Order of two Bloch levels at M in a tetragonal lattice with space group P4₂/mmc

A particle in the infinite continuum has H = −∇² + V, with

V = −0.3 C₁ + 0.4 C₂
C₁ = cos x cos z − cos y cos z
C₂ = cos x cos 2z + cos y cos 2z

The coordinates are the phases bᵢ·r of the cell's reciprocal basis, so ∇² = ∂x² + ∂y² + 0.25∂z², with energies in units of ħ²b₁²/2m. Reciprocal vectors G = (h, j, l) have integer entries, and |G|² = h² + j² + 0.25l².

At Bloch vector k = (1/2, 1/2, 0), sector A is even under (x, y, z) → (−y, −x, z + π) and (x, y, −z), and odd under (−x, y, z). Sector B is even under (−x, y, z) and (x, y, −z), and odd under (x, −y, z). Bound their lowest levels, E_A and E_B, and Δ = E_B − E_A.

Bounds are rounded outwards (lower ones down, upper ones up), and each term in a sum's upper bound is rounded up. Percentages, and bounds on Δ for this V, come from the printed numbers.

Term by term V ≥ −(0.3×2 + 0.4×2) = −1.4, and subdividing the cell proves V ≥ v = −0.801.

Sector A has symmetrized waves of kinetic energy 0.5, 1.5, 2.5, …, of which four are needed.

function | kinetic energy t | mean square
f₁ = sin(x/2) sin(y/2) | 0.5 | 1/4
f₂ = sin(x/2) sin(y/2) cos 2z | 1.5 | 1/8
f₃ = sin(3x/2) sin(y/2) cos z − sin(x/2) sin(3y/2) cos z | 2.75 | 1/4
f₄ = sin(3x/2) sin(y/2) cos 2z + sin(x/2) sin(3y/2) cos 2z | 3.5 | 1/4

C₁f₁ = (1/2) f₃
C₂f₁ = −f₂ + (1/2) f₄
Vf₁ = −0.4 f₂ − 0.15 f₃ + 0.2 f₄

So f₁ has energy θ = 0.5, and squared couplings (after normalization) w₂ = 0.4²/2 = 0.08, w₃ = 0.15² = 0.0225 and w₄ = 0.2² = 0.04. Orthogonal to f₁, H ≥ t + v ≥ 1.5 − 0.801 = 0.699. By the Schur complement, any E below 0.699 with Σ w/(t + v − E) ≤ θ − E is a lower bound. At E = 0.27 the sum is 0.08/0.429 + 0.0225/1.679 + 0.04/2.429 ≤ 0.187 + 0.014 + 0.017 = 0.218, and θ − E = 0.23, so E_A ≥ 0.27. Temple's inequality, with variance Σw = 0.1425 and the second level at least 0.699, gives 0.5 − 0.1425/0.199 ≥ −0.22. V averages 0 in f₂, so f₁ + u f₂ has energy (0.5 − 0.4 u + 0.75 u²)/(1 + 0.5 u²), and u = 0.37 gives E_A ≤ 0.43.

Sector B starts at t = 0.5, 0.75, 1.5, …, of which six are needed.

function | t | mean square
g₁ = cos(x/2) sin(y/2) | 0.5 | 1/4
g₂ = cos(x/2) sin(y/2) cos z | 0.75 | 1/8
g₃ = cos(3x/2) sin(y/2) cos z | 2.75 | 1/8
g₄ = cos(x/2) sin(3y/2) cos z | 2.75 | 1/8
g₅ = cos(3x/2) sin(y/2) cos 2z | 3.5 | 1/8
g₆ = cos(x/2) sin(3y/2) cos 2z | 3.5 | 1/8

C₁g₁ = g₂ + (1/2) g₃ − (1/2) g₄
C₂g₁ = (1/2) g₅ + (1/2) g₆
Vg₁ = −0.3 g₂ − 0.15 g₃ + 0.15 g₄ + 0.2 g₅ + 0.2 g₆

Here θ = 0.5, and w₂ = 0.3²/2 = 0.045, w₃ = 0.15²/2 = 0.01125, w₄ = 0.15²/2 = 0.01125, w₅ = 0.2²/2 = 0.02 and w₆ = 0.2²/2 = 0.02. E must stay below 0.75 − 0.801 = −0.051. At E = −0.13 the sum is 0.045/0.079 + 0.0225/2.079 + 0.04/2.829 ≤ 0.570 + 0.011 + 0.015 = 0.596, and θ − E = 0.63, so E_B ≥ −0.13. Temple fails, as −0.051 ≤ θ. V averages 0 in g₂, so g₁ + u g₂ has energy (0.5 − 0.3 u + 0.375 u²)/(1 + 0.5 u²), and u = 0.81 gives E_B ≤ 0.38.

So far −0.56 ≤ Δ ≤ 0.11, which leaves the order open. Now let P project on a sector's n functions of least kinetic energy, listed above or not. Ritz's upper bound ignores the rest. Schur's lower bound keeps the couplings to them, but lowers V to −0.801 among them. Aronszajn's lowers W = V + 0.801 ≥ 0 to WP(PWP)⁻¹PW, and also bounds the second level, which Temple's inequality needs.

sector | n | Ritz (upper) | Schur | Aronszajn | Temple | (upper − best lower)/splitting | time
A | 1 | 0.50 | 0.27 | 0.31 | 0.17 | 390% | 5 ms
A | 3 | 0.425 | 0.387 | 0.390 | 0.357 | 72% | 5 ms
A | 7 | 0.39882 | 0.39802 | 0.39805 | 0.39546 | 1.6% | 4 ms
A | 18 | 0.3981503 | 0.3981419 | 0.3981420 | 0.3980812 | 0.017% | 5 ms
A | 41 | 0.39814257 | 0.39814255 | 0.39814255 | 0.39814246 | 4.1×10⁻⁵% | 8 ms
B | 1 | 0.50 | −0.13 | −0.08 | −1.98 | 1189% | 5 ms
B | 3 | 0.374 | 0.339 | 0.341 | 0.215 | 68% | 4 ms
B | 8 | 0.361 | 0.345 | 0.346 | 0.280 | 31% | 5 ms
B | 20 | 0.349450 | 0.349365 | 0.349367 | 0.348283 | 0.17% | 6 ms
B | 45 | 0.34937562 | 0.34937528 | 0.34937529 | 0.34936737 | 0.00068% | 10 ms

Hence −0.04876728 ≤ Δ ≤ −0.04876693, and B is lower. Among all the levels at this k (uncertified), E_A is band 3 and E_B is shared by bands 1 and 2.

First-order perturbation theory gives Δ = 0, missing the splitting. Second order gives 0.5 − 0.08/1 − 0.0225/2.25 − 0.04/3 ≈ 0.3967 for A, which is provably too low, by about 3.0% of |Δ|. For B it gives 0.5 − 0.045/0.25 − 0.0225/2.25 − 0.04/3 ≈ 0.2967, which is provably too low, by about 108% of |Δ|.

With λV in place of V, the two unrounded second-order sums predict Δ ≈ −0.1 λ².

λ | predicted | certified Δ
−1 | −0.100 | [−0.0551, −0.0550]
0.25 | −0.00625 | [−0.00582, −0.00581]
0.5 | −0.0250 | [−0.0196, −0.0195]
1 | −0.100 | [−0.0488, −0.0487]
2 | −0.400 | [−0.0659, −0.0658]
4 | −1.60 | [0.0112, 0.0113]

By continuity the two levels cross between λ = 2 and 4.